Sum-rule bounds on the π polarizability of NHCHCHCHCHCHCHO

C₆H₇NO is the planar all-trans zigzag NH–CH–CH–CH–CH–CH–CH–O, numbered 1 to 8 in that order. Its chain bonds lie in the yz plane at ±30° to +y, with the even atoms towards +z, and all its angles are 120°, with the zigzag continued by the H on N1. It has N1–C2 = 1.28, C2–C3 = 1.46, C3–C4 = 1.36, C4–C5 = 1.45, C5–C6 = 1.36, C6–C7 = 1.47, C7–O8 = 1.22, N–H = 1.01 and C–H = 1.09 Å. Ĥ is the Coulomb Hamiltonian of 8 π electrons (50 more are frozen) in 8 orbitals: π₁² π₂² π₃² π₄² of Hartree–Fock (RHF) in cc-pVDZ, and the 4 virtual π combinations closest to the STO-3G space. Its rounded integrals define a finite-basis problem, not the continuum one. Energies are in Eh, with totals counted from E(RHF) = −360.562 Eh. The Fock levels are π₁ −0.537 (43% on O8), π₂ −0.497 (28% on C2), π₃ −0.435 (25% on C5), π₄ −0.329, π₅ 0.116 (19% on C3), π₆ 0.229 (22% on C7), π₇ 0.332 (22% each on C2 and C7) and π₈ 0.395 (21% each on C4 and C5). Percentages are uncertified weights of orbitals on atoms and, below, of vectors in excitations i → a of the RHF determinant (only the largest are listed).

ψ is the lowest of 1764 ¹A′ states (in Cs). An excited state n, at ω above it, has strength s = |⟨n|Y|ψ⟩|², where Y sums the electrons' coordinates. Bound α_yy = 2Σs/ω, and likewise α_zz, in atomic units, from the sums m_k = Σsωᵏ, which are expectation values in ψ, and a sharp floor under ω. Bounds are rounded outwards. Widths are taken from the printed bounds; other table entries, intermediate steps and diagnostics use unrounded values.

Y takes ψ into 1763 excited ¹A′ states, as 74% π₄ → π₅ and 8.5% π₃ → π₆. The lowest (24% π₄² → π₅²) has ω ≥ Δ = 0.281. Both ψ and Δ come from an untimed diagonalization, and are then verified. The sums are m₀ = 9.59589, m₁ = 3.37655, m₂ = 1.24369 and m₃ = 0.494821. Putting every ω at Δ gives Unsöld's α_yy ≤ 2m₀/Δ = 19.192/0.281 ≈ 68.3. The mean is a₁ = m₁/m₀ = 0.35188, so by convexity α_yy ≥ 19.192/0.35188 ≈ 54.5. With the variance b₁² = m₂/m₀ − a₁² ≈ 0.00579, the worst case is a 2×2 matrix with elements a₁, b₁ and a* that has one level at Δ. That needs a* = 0.281 + 0.00579/(0.35188 − 0.281) ≈ 0.3627, so α_yy ≤ 19.192/(0.35188 − 0.00579/0.3627) ≈ 57.2. From m₃ the true element is a₂ ≈ 0.6774, and 19.192/(0.35188 − 0.00579/0.6774) ≈ 55.89 is a lower bound again. In general the sums through m_2k fix k Lanczos steps, and α_yy = 2m₀/(a₁ − b₁²/(a₂ − b₂²/…)). As the derivatives of 1/ω alternate in sign, this is too low when cut off after a_k (Gauss), and too high when closed by the a* that puts a pole at Δ (Radau):
k | a_k | b_k | a* | α_yy ≥ | ≤ | width/middle
1 | 0.3519 | 0.07610 | 0.3627 | 54.5 | 57.2 | 4.8%
2 | 0.6774 | 0.2522 | 0.4832 | 55.89 | 56.24 | 0.62%
3 | 1.022 | 0.3112 | 0.4608 | 56.040 | 56.083 | 0.077%
4 | 1.218 | 0.4455 | 0.5433 | 56.0540 | 56.0606 | 0.012%

The 4 steps take 12 ms. At k = 2, Gauss puts the rounded strengths 9.144 at 0.335 and 0.452 at 0.694, and Radau 2.982 at 0.281, 6.467 at 0.373 and 0.147 at 0.858. The uncertified spectrum's main lines are 3.26 at 0.321 (39% π₄ → π₅), 4.79 at 0.330 (45% π₄ → π₅) and 0.433 at 0.346 (23% π₁ → π₅). Radau's pole at Δ gives 38% of its bound, but the real level only 0.0010% of α_yy. The upper side has 53% of the unrounded slack. The oscillator strengths sum to 2m₁ = 6.75, against 8 active electrons.

Z takes ψ into 1763 excited ¹A′ states, as 15% π₃ → π₆, 14% π₂ → π₈ and 14% π₁ → π₈. The lowest (24% π₄² → π₅²) has ω ≥ Δ = 0.281. Here m₀ = 2.059, so α_zz ≤ 4.118/0.281 ≈ 14.7, and then:
k | a_k | b_k | a* | α_zz ≥ | ≤ | width/middle
1 | 0.5583 | 0.1313 | 0.3432 | 7.37 | 8.11 | 9.6%
2 | 0.5509 | 0.2435 | 0.5664 | 7.81 | 7.93 | 1.5%
3 | 0.9470 | 0.3478 | 0.5988 | 7.873 | 7.893 | 0.25%

By each table's last row, the difference α_yy − α_zz lies in [48.1610, 48.1876], and its sign is settled at k = 1. At a frequency ν < 0.281, 2/ω becomes 1/(ω − ν) + 1/(ω + ν). At k = 4, the ν² coefficient of α_yy lies in [499.4, 500.5], and α_yy(ν) in:
ν | k = 1 | k = 2 | k = 4
0.084 | [57.8, 61.6] | [59.58, 60.18] | [59.821, 59.838]
0.17 | [71.1, 82.0] | [74.9, 77.6] | [75.69, 75.84]
0.25 | [110, 207] | [124, 166] | [129.7, 134.1]

Changing C4–C5 from 1.45 Å, with new orbitals:
C4–C5 | Δ | m₀ | a₁ | b₁ | α_yy at k = 1 | at k = 4
1.30 Å | 0.261 | 10.44 | 0.3338 | 0.0772 | [62.5, 66.0] | [64.4244, 64.4342]
1.60 Å | 0.301 | 8.898 | 0.3696 | 0.0734 | [48.1, 50.1] | [49.3163, 49.3210]
1.70 Å | 0.313 | 8.538 | 0.3798 | 0.0711 | [44.9, 46.6] | [45.9477, 45.9514]

So α_yy falls at each step from 1.30 Å to 1.70 Å.